Building Bazley's bound for ¹Σg⁺, ³Σu⁺ and ¹Σu⁺ in Ne₂¹⁸⁺ at R = 0.2 bohr

Two electrons move in the continuum around fixed nuclei: Ne(1) and Ne(2) are a distance R apart, where R = 0.2. In atomic units Ĥ = h₁ + h₂ + 1/r₁₂, with h = −∇²/2 − 10/r_Ne(1) − 10/r_Ne(2). Energies omit the nuclear repulsion, 100/0.2 = 500. The point group is D∞h, of whose rotations about the z axis only multiples of 45° are used to sort the states. In each of the sectors ¹Σg⁺ (totally symmetric), ³Σu⁺ (transforming like z) and ¹Σu⁺, the levels are E₀ ≤ E₁ ≤ …, with each multiplet counted once. Which configurations carry the lower bound on E₀?

Bounds are rounded outwards (lower ones down, upper ones up). Gaps and percentages come from the printed numbers.

The states of h below −9.9 are counted by the eigenvalues above 1 of its Birman–Schwinger kernel. Expanding that in 1300 Sturmians, with a bound on the rest, shows that eigenvalue number 31 is at most 0.936, so there are only 30: 6×σg + 4×σu + 4×πu + 2×πg + 2×δg + δu + φu. Gaussian orbitals |i⟩ approximate those, and πg + 2×σg + σu + πu more, marked °, allow for correlation. Bounds on their residuals prove h ≥ Σ eᵢ|i⟩⟨i| − 9.9(1 − P), where P projects on all 37. These are the main ones used below, with their radius about the centre of charge and their e:

orbital | √⟨r²⟩ | e
1σg | 0.155 | −110.267
1σu | 0.219 | −66.757
1πu | 0.323 | −42.878
2σg | 0.447 | −36.087
2σu | 0.59 | −25.542
3σg | 0.52 | −23.578
4σg | 0.90 | −17.769
3σu | 1.1 | −13.732
6σg | 1.5 | −10.545
3πg° | 0.49 | −0.827
7σg° | 0.45 | −0.154
5σu° | 0.44 | −0.106
8σg° | 0.55 | 3.976

Without repulsion a configuration has its bare energy, the sum of its e. A state with an electron outside P is only known to lie above −110.267 − 9.9 = −120.167, a ceiling on every bound from these orbitals. Bazley's projection restores part of the repulsion: by Cauchy–Schwarz, 1/r₁₂ is at least the operator that is (Q r₁₂ Q)⁻¹ on a set Q of configurations and 0 elsewhere, so that replacement lowers every level. A bound is set either by an eigenvalue of the matrix inside Q or by something left outside. Q starts from the lowest configuration. Each later step adds the lowest one outside if that holds the bound down, and otherwise the one that gains most at that step. The first few give a certificate: with their bare energies D on a diagonal and a rounded matrix M ≥ Q r₁₂ Q, completing squares in D + M⁻¹ − x leaves as many negative ones as there are eigenvalues below x. That is done with the exact M⁻¹ and shown rounded, without terms under 0.0005, and rounding M and x can leave it a little below the table's row for the same configurations. The conclusions use each table's last row, and not these short certificates.

¹Σg⁺ has 8·9/2 (σg⊗σg) + 5·6/2 (σu⊗σu) + 5·6/2 (πu⊗πu) + 3·4/2 (πg⊗πg) + 2·3/2 (δg⊗δg) + 1·2/2 (δu⊗δu) + 1·2/2 (φu⊗φu) = 77 configurations. From above, 128 correlated Gaussians give −214.0198, which leaves 6.5142 to recover from bare (1σg)².

added to Q | its bare energy | bound set by | E₀ ≥ | recovered
(1σg)² | −110.267 − 110.267 = −220.534 | Q's matrix | −215.507 | 77.2%
(1σu)² | −66.757 − 66.757 = −133.514 | Q's matrix | −215.325 | 80.0%
1σg 2σg | −110.267 − 36.087 = −146.354 | Q's matrix | −215.188 | 82.1%
1σg 8σg° | −110.267 + 3.976 = −106.291 | Q's matrix | −215.093 | 83.5%
1σg 4σg | −110.267 − 17.769 = −128.036 | Q's matrix | −215.021 | 84.6%
1σg 6σg | −110.267 − 10.545 = −120.812 | Q's matrix | −214.939 | 85.9%
1σu 5σu° | −66.757 − 0.106 = −66.863 | Q's matrix | −214.896 | 86.5%
all 77 |  | Q's matrix | −214.501 | 92.6%

For the first three, with x = −215.221:

rows of M | rows of M⁻¹, to four decimals | diagonal of D + M⁻¹ − x
0.200  −0.045  −0.051 | 5.3258  0.8018  0.5702 | 0.0128
−0.045  0.279  0.028 | 0.8018  3.7281  −0.1453 | 85.4351
−0.051  0.028  0.437 | 0.5702  −0.1453  2.3642 | 71.2312

The quadratic form is about 85.435(v₂ + 0.009v₁ − 0.002v₃)² + 71.231(v₃ + 0.008v₁)² + 0.0007v₁². Outside Q nothing is below 1σg 3σg at −133.845, so E₀ ≥ −215.221, against the table's −215.188.

³Σu⁺ has 8·5 (σg⊗σu) + 5·3 (πu⊗πg) + 2·1 (δg⊗δu) = 57 configurations. From above, 128 correlated Gaussians give −173.0403, which leaves 3.9837 to recover from bare 1σg 1σu.

added to Q | its bare energy | bound set by | E₀ ≥ | recovered
1σg 1σu | −110.267 − 66.757 = −177.024 | Q's matrix | −173.558 | 87.0%
1σu 2σg | −66.757 − 36.087 = −102.844 | Q's matrix | −173.495 | 88.6%
1σg 2σu | −110.267 − 25.542 = −135.809 | Q's matrix | −173.452 | 89.7%
1σg 5σu° | −110.267 − 0.106 = −110.373 | Q's matrix | −173.400 | 91.0%
1σu 7σg° | −66.757 − 0.154 = −66.911 | Q's matrix | −173.357 | 92.1%
1σg 3σu | −110.267 − 13.732 = −123.999 | Q's matrix | −173.311 | 93.2%
1σu 3σg | −66.757 − 23.578 = −90.335 | Q's matrix | −173.295 | 93.6%
all 57 |  | Q's matrix | −173.125 | 97.9%

For the first three, with x = −173.472:

rows of M | rows of M⁻¹, to four decimals | diagonal of D + M⁻¹ − x
0.290  −0.050  −0.050 | 3.5567  0.3463  0.2826 | 0.0047
−0.050  0.476  0.046 | 0.3463  2.1510  −0.1425 | 72.7790
−0.050  0.046  0.573 | 0.2826  −0.1425  1.7813 | 39.4443

The quadratic form is about 72.779(v₂ + 0.005v₁ − 0.002v₃)² + 39.444(v₃ + 0.007v₁)² + 0.0010v₁². Outside Q nothing is below 1σg 3σu at −123.999, so E₀ ≥ −173.472, against the table's −173.452.

¹Σu⁺ has 8·5 (σg⊗σu) + 5·3 (πu⊗πg) + 2·1 (δg⊗δu) = 57 configurations. From above, 128 correlated Gaussians give −170.2561, which leaves 6.7679 to recover from bare 1σg 1σu.

added to Q | its bare energy | bound set by | E₀ ≥ | recovered
1σg 1σu | −110.267 − 66.757 = −177.024 | Q's matrix | −171.993 | 74.3%
1σg 2σu | −110.267 − 25.542 = −135.809 | Q's matrix | −171.820 | 76.9%
1σg 5σu° | −110.267 − 0.106 = −110.373 | Q's matrix | −171.600 | 80.1%
1σg 3σu | −110.267 − 13.732 = −123.999 | Q's matrix | −171.415 | 82.9%
1σu 7σg° | −66.757 − 0.154 = −66.911 | Q's matrix | −171.353 | 83.8%
1πu 3πg° | −42.878 − 0.827 = −43.705 | Q's matrix | −171.312 | 84.4%
1σu 8σg° | −66.757 + 3.976 = −62.781 | Q's matrix | −171.276 | 84.9%
all 57 |  | Q's matrix | −170.887 | 90.7%

For the first three, with x = −171.639:

rows of M | rows of M⁻¹, to four decimals | diagonal of D + M⁻¹ − x
0.200  −0.063  −0.043 | 5.4108  0.7269  0.8458 | 0.0258
−0.063  0.569  −0.086 | 0.7269  1.9231  0.5635 | 37.7531
−0.043  −0.086  0.349 | 0.8458  0.5635  3.1084 | 64.3744

The quadratic form is about 64.374(v₃ + 0.013v₁ + 0.009v₂)² + 37.748(v₂ + 0.019v₁)² + 0.0010v₁². Outside Q nothing is below 1σg 3σu at −123.999, so E₀ ≥ −171.639, against the table's −171.600.

Taking out of the full Q every configuration with an orbital of one symmetry lowers the bounds by:

orbitals | ¹Σg⁺ | ³Σu⁺ | ¹Σu⁺
σg | 6.033 (to bare (1σg)²) | 3.899 (to bare 1σg 1σu) | 6.137 (to bare 1σg 1σu)
σu | 0.356 | 3.899 (to bare 1σg 1σu) | 6.137 (to bare 1σg 1σu)
πu | 0.164 | 0.036 | 0.151
πg | 0.018 | 0.036 | 0.151
δg | under 0.001 | under 0.001 | under 0.001
δu | under 0.001 | under 0.001 | under 0.001
φu | under 0.001 | unused | unused

The full bounds took 15 s. In the vector that attains each (uncertified), the slack comes from the projected repulsion and from replacing h by e. Those two parts reach from the unrounded bound up to that vector's own true energy, and so need not add up to the gap to the Gaussians' upper bound. That gap is also given relative to the ionization energy (the ion's ground energy, from a separate trial function, less this level's upper bound: −110.263 + 214.019 = 103.756 for ¹Σg⁺, −110.263 + 173.040 = 62.777 for ³Σu⁺, −110.263 + 170.256 = 59.993 for ¹Σu⁺).

sector | leading weights | true − projected repulsion | ⟨h₁ + h₂⟩ − bare | gap
¹Σg⁺ | (1σg)² 0.999, 1σg 2σg 0.00022, (1σu)² 0.00018 | 6.4571 − 5.9749 = 0.4822 | 0.0143 | 0.4812 (0.46%)
³Σu⁺ | 1σg 1σu 0.999, 1σg 2σu 0.00013 | 3.9522 − 3.8770 = 0.0752 | 0.0141 | 0.0847 (0.13%)
¹Σu⁺ | 1σg 1σu 0.998, 1σg 2σu 0.00086, 1σg 5σu° 0.00048 | 6.6615 − 6.0408 = 0.6207 | 0.0409 | 0.6309 (1.1%)